Weighted clusters for the spin-1/2 Heisenberg model on the triangle-decorated body-centred cubic lattice, J = (0.2, 1)

Spins 1/2 sit on the infinite body-centred cubic lattice with an extra site joined to both ends of every bond. Its 3D cell has five sites (A, B1 to B4), and A(1,0,0) is A shifted by (1,0,0) cells. Each cell's twelve bonds form two symmetry classes:
class 1, J₁ = 0.2: A–A(1,0,0), A–A(0,1,0), A–A(0,0,1), A–A(1,1,1) (original bonds, making a connected net)
class 2, J₂ = 1: A–B1, A–B1(0,0,−1), A–B2, A–B2(1,0,0), A–B3, A–B3(−1,−1,−1), A–B4, A–B4(0,1,0) (making a connected net)
H = Σ J Sᵢ·Sⱼ counts each bond once, with ħ = 1. Bound the ground-state energy per site, e.

Bounds are rounded outwards (lower ones down, upper ones up), and a tiny safety margin can shift even round values. Unless stated otherwise, gaps and percentages come from the printed numbers.

Let c₁, c₂ be the means of ⟨S·S⟩ over each class. Then e = 0.16 c₁ + 1.6 c₂. Adding angular momenta shows 8c₂ ≥ −5/2 on an eight-arm star and c₁ + 2c₂ ≥ −3/4 on a triangle (A, B1, A(0,0,1)). Multiplying by 0.16 and 0.16 and summing gives e ≥ −0.5200.

Any state bounds e from above. These repeat a unit along the given cell vectors, perhaps with commuting or disjoint gates on top, so that interval arithmetic can evaluate them on the infinite lattice.
optimized unit | repeated by | e ≤
five unentangled spins | (1,0,0) (0,1,0) (0,0,1) | −0.36 + 10⁻⁶
five spins with 12 commuting gates exp(−iθSᶻSᶻ), one a bond, in local axes | (1,0,0) (0,1,0) (0,0,1) | −0.4602
one 15-site cluster | (1,1,−1) (1,0,1) (0,1,1) | −0.4251
one 10-site cluster joined by two 4-site gates | (1,1,0) (1,0,1) (0,1,1) | −0.4581

For Anderson's cluster bound, spread one cell's total couplings, 0.8 for c₁ and 8 for c₂, over the matching terms in a cluster, to make an operator W. Averaged over its symmetry copies, ⟨W⟩ = 5e in the ground state, so e ≥ λ/5 for its lowest eigenvalue λ. The weights can be tuned, and other terms added with weights that cancel over equivalent places, since neither changes that average. These are six of 50 clusters tried with tuned weights, each the best trade-off of bound and simplicity in its size range, except V, picked as a weaker contrast:
I, A with four of its 16 neighbours: A, B2, A(−1,0,0), B2(1,0,0), A(1,0,0)
II, A with seven of its 16 neighbours: A, B2, A(−1,0,0), B2(1,0,0), A(1,0,0), B1, B4(0,1,0), B3(−1,−1,−1)
III, a class-2 bond with nine of its 15 neighbours: A, B1, B2(1,0,0), B4(0,1,0), B3(−1,−1,−1), A(1,0,0), A(0,1,0), A(−1,−1,−1), B2, B3, B4
IV, A with twelve of its 16 neighbours: A, B2, A(−1,0,0), B2(1,0,0), B1, B4(0,1,0), B3(−1,−1,−1), A(0,1,0), A(0,0,1), A(−1,−1,−1), B3, B4, B1(0,0,−1)
V, B1 with its two neighbours and ten further sites: B1, A, A(0,0,1), B1(0,0,1), B1(0,0,−1), A(0,0,−1), A(0,0,2), B2, B3, B4, B2(1,0,1), B3(−1,−1,0), B4(0,1,1)
VI, A with 13 of its 16 neighbours: A, B2, A(−1,0,0), B2(1,0,0), A(1,0,0), B1, B4(0,1,0), B3(−1,−1,−1), A(0,1,0), A(0,0,1), A(−1,−1,−1), B3, B4, B1(0,0,−1)

The table has certified lower bounds on e, with the number of free weights in brackets. The gap is from a row's best bound to the best trial state's energy, relative to that energy's magnitude, 0.4602.
cluster | sites | bonds by class | equal weights | tuned weights | added pair terms | added four-site terms | gap | seconds
I | 5 | 2+4 | −0.7361 | −0.7147 (1) | none free | none free | 55% | <0.1
II | 8 | 2+7 | −0.6495 | −0.5291 (5) | −0.5259 (7) | −0.5258 (15) | 14% | 0.3
III | 11 | 3+10 | −0.6213 | −0.4848 (3) | −0.4808 (7) | −0.4806 (73) | 4.4% | 3
IV | 13 | 4+12 | −0.6256 | −0.4699 (6) | −0.4664 (17) | not run | 1.3% | 3
V | 13 | 3+12 | −0.5997 | −0.5281 (4) | −0.5233 (6) | −0.5232 (14) | 14% | 2
VI | 14 | 5+13 | −0.6495 | −0.4685 (8) | −0.4662 (23) | not run | 1.3% | 6
On VI, tuned weights close 96% of the gap from −0.6495 and added pair terms 1.2%. The 11 sites of III beat the 13 of V by 0.0426.

Number the sites of VI from 1 to 14. Each row's terms share its weight evenly.
for | terms | equal weight | mean in a ground state of that W | tuned weight
c₁ | 1–3 | 0.16 | 0.126 | 0.161
c₁ | 1–5 | 0.16 | 0.126 | 0.161
c₁ | 1–9, 1–10, 1–11 | 0.48 | 0.126 | 0.478
c₂ | 1–2 | 8/13 | −0.150 | 0.958
c₂ | 1–4 | 8/13 | −0.150 | 0.958
c₂ | 1–6, 1–7, 1–8 | 24/13 | −0.150 | 2.872
c₂ | 1–12, 1–13, 1–14 | 24/13 | −0.371 | 2.63
c₂ | 2–3 | 8/13 | −0.716 | 0.117
c₂ | 4–5 | 8/13 | −0.716 | 0.116
c₂ | 6–10, 7–9, 8–11 | 24/13 | −0.716 | 0.349
Equal weights let c₂ be −0.716 on 2–3 but −0.150 on the equivalent 1–4. Tuning gives these two terms the weights 0.12 and 0.96, and both means become −0.307 in a mixture of the tuned W's lowest states. For total Sᶻ = 0, 1, 2, 3, 4, W's lowest levels are −2.3422, −2.3422, −2.3418, −2.3418, −2.3418, and no other sector goes below the least of them. With these rounded weights, interval Cholesky factorization proves W ≥ −2.3422, so e ≥ −0.4685.

That optimum still tells apart operators that the lattice makes equivalent. Added terms equalize the sets (a) and (b) in turn, each the best of up to four tried, using six of the 15 further free weights.
set | added terms | mean just before its turn | weight
(a) | S·S on 2–12, 2–13, 2–14 | 0.242 | 0.657
(a) | S·S on 4–6, 4–7, 4–8 | 0.232 | −0.649
(a) | S·S on 6–7, 6–8, 7–8 | 0.232 | −0.651
(a) | S·S on 12–13, 12–14, 13–14 | 0.250 | 0.643
(b) | S·S on 3–12, 3–13, 3–14 | −0.206 | 0.076
(b) | S·S on 4–9, 4–10, 4–11 | −0.223 | −0.019
(b) | S·S on 5–6, 5–7, 5–8 | −0.223 | −0.019
(b) | S·S on 6–9, 6–11, 7–10, 7–11, 8–9, 8–10 | −0.223 | −0.038
The ten earlier weights are now 0.129, 0.168, 0.503, 0.924, 0.94, 2.821, 2.715, 0.027, 0.143, 0.43. With this rounding, W ≥ −2.3313, so e ≥ −0.4663, a gain of 0.0022. With unrounded weights, the two steps bring 93% and 7% of the gain. The table's −0.4662 comes from a separate certificate, with all 23 free weights tuned to seven decimals.

The best lower bound is the table's entry for VI with added pair terms, whose certificate isn't printed. So −0.4662 ≤ e ≤ −0.4602, which is 0.1002 to 0.1062 below the unentangled state's −0.36.
uncertified mean | optimum of cluster VI | best trial state | difference × coefficient in e
c₁ | 0.1714 | 0.1647 | −0.0011
c₂ | −0.3085 | −0.3041 | 0.0070
The last column adds up to 0.0059, which differs from cluster VI's gap of 0.0060 owing to rounding.

Retuning cluster IV, without added terms, at other values of J₁ gives these bounds, beside its uncertified means:
J₁ | e ≥ | c₁ | c₂
−0.4 | −0.5801 | 0.25 | −0.31
−0.2 | −0.5401 | 0.25 | −0.31
0 | −0.5001 | 0.25 | −0.31
0.4 | −0.4553 | 0.06 | −0.30
0.6 | −0.4515 | −0.01 | −0.28
1 | −0.4799 | −0.15 | −0.22
Used as a trial state at another J₁, the original ground state has energy e + (0.8 c₁)(J₁ − 0.2), which can't be below that row's bound. Since e ≤ −0.4602, J₁ = 0.4 gives c₁ ≥ (−0.4553 + 0.4602)/0.16 ≥ 0.030.